The ground-state spin of Fe₈ as a sulfide-bridged trigonal prism with both ends capped

Sites 1, 8 are Fe²⁺ (s = 2); sites 2…7 are Fe³⁺ (s = 5/2). H = Σ J Sᵢ·Sⱼ over 15 bonds (model values, cm⁻¹):
J = 200 on 1–2, 1–3, 1–4, 2–3, 2–4, 2–5, 3–4, 3–6, 4–7, 5–6, 5–7, 5–8, 6–7, 6–8, 7–8
Without diagonalizing, which total spin from 0 to 19 has the least energy E(S)? M is the total Sᶻ.

Bounds are rounded outwards (lower ones down, upper ones up) unless marked “about”. Differences and the percentage come from the printed bounds.

Lieb–Mattis fails on the loop 1–2–3–1, with its 3 antiferromagnetic bonds. A best collinear state turns 3, 4, 5, 8 down and frustrates 1–2, 3–4, 5–8, 6–7, for an energy −17250 + 2×4500 = −8250 and |M| = 0.

S(A) sums the spins on the sites A, and a ⊗ b → c gives the sizes of two spins and of their sum. In a coupled state Sᵢ acts as gᵢS(A) (projection theorem), with g = 1 at first. Joining A to B adds the energy K times the product S(A)·S(B), where K = Σ J gᵢgⱼ over the bonds between them:
  Align S(1,6) to 9/2: g = 4/9 for s = 2 and 5/9 for s = 5/2.
  Align S(2,7) to 5: g = 1/2.
  Align S(3,8) to 9/2: g = 4/9 for s = 2 and 5/9 for s = 5/2.
  Align S(4,5) to 5: g = 1/2.
  S(1,6) with S(3,8), 9/2 ⊗ 9/2 → 0: product (0 − 24.75 − 24.75)/2 = −24.75, K = 2×200×(4/9)×(5/9) + 200×(5/9)×(5/9) = 13000/81, energy −35750/9.
  S(2,7) with S(4,5), 5 ⊗ 5 → 0: product (0 − 30 − 30)/2 = −30, K = 4×200×(1/2)×(1/2) = 200, energy −6000.
So min E ≤ −35750/9 − 6000 = −89750/9, with S = 0. A matrix-product state certifies E(0) ≤ −10273. Any sector with a lower bound above that is out.

Split H − 700M into solvable pieces, whose minima add up to a lower bound. M′ is a piece's own M:
  200 S₂·S₅ − 200M′ is least at 5/2 ⊗ 5/2 → 0: 200×(−8.75) − 200×0 = −1750; likewise S₃·S₆ and S₄·S₇
  100 S(1,2,3,4)² − 500M′ is least at spin 3/2: 100×3.75 − 500×(3/2) = −375; likewise S(5,6,7,8)²
The pieces' fields total 500 on 1, 8; 500 + 200 = 700 on 2…7. The field missing on single spins costs at most 2×200×2 = 800. Subtract the squares' s(s+1) terms, 6450. The sum is −3×1750 − 2×375 − 800 − 6450 = −13250, so at M = S, E(S) ≥ −13250 + 700S. That reaches −10273 at S ≈ 4.25, and excludes S ≥ 5.

A moment bound minimizes ⟨H⟩ requiring only ⟨O†O⟩ ≥ 0 for spin polynomials O of a given degree (at degree 3, scalars and vectors on connected sites), and that S² acts as S(S+1) in the moments used. Optimality adds two facts about a sector's lowest state: ⟨[H, Sᵢ·Sⱼ×Sₖ]⟩ = 0, and ⟨[O, [H, O]]⟩ ≥ 0 for O = Σ c Sᵢ·Sⱼ. Certified bounds on E(S) (costs are for S = 0), with a dash where one wasn't run:
S | multiplets | degree 1 (6 moments, <0.1 s) ≥ | degree 2 (59, <0.1 s) ≥ | + optimality (59, <0.1 s) ≥ | + degree 3 (305, 0.9 s) ≥ | trial ≤
0 | 2085 | −11701 | −10424 | −10408 | −10296 | −10273
1 | 6005 | −11601 | −10325 | −10312 | −10203 | −10170
2 | 9225 | −11401 | −10128 | – | – | –
3 | 11,425 | −11101 | −9829 | – | – | –
4 | 12,460 | −10701 | −9420 | – | – | –
The spins not listed are already excluded.

Degree 1 removes none; degree 2 removes S = 2, 3 and 4; optimality removes none; degree 3 removes S = 1. E(0) is enclosed to 23 cm⁻¹ (0.22% of 10273). So the ground state has S = 0, as the collinear state suggests. The lowest level of another spin lies between −10203 + 10273 = 70 and −10170 + 10296 = 126 cm⁻¹ higher. In H − hM, no higher spin crosses before h = 70 cm⁻¹, about 75 T at g = 2 (0.9337 cm⁻¹ per tesla).

Uncertified, symmetrized ⟨Sᵢ·Sⱼ⟩ at S = 0 in the last relaxation (trial state in brackets), for one bond of each symmetry class: −2.06 (−2.01) on 1–2, −2.71 (−2.75) on 2–3, −7.62 (−7.60) on 2–5.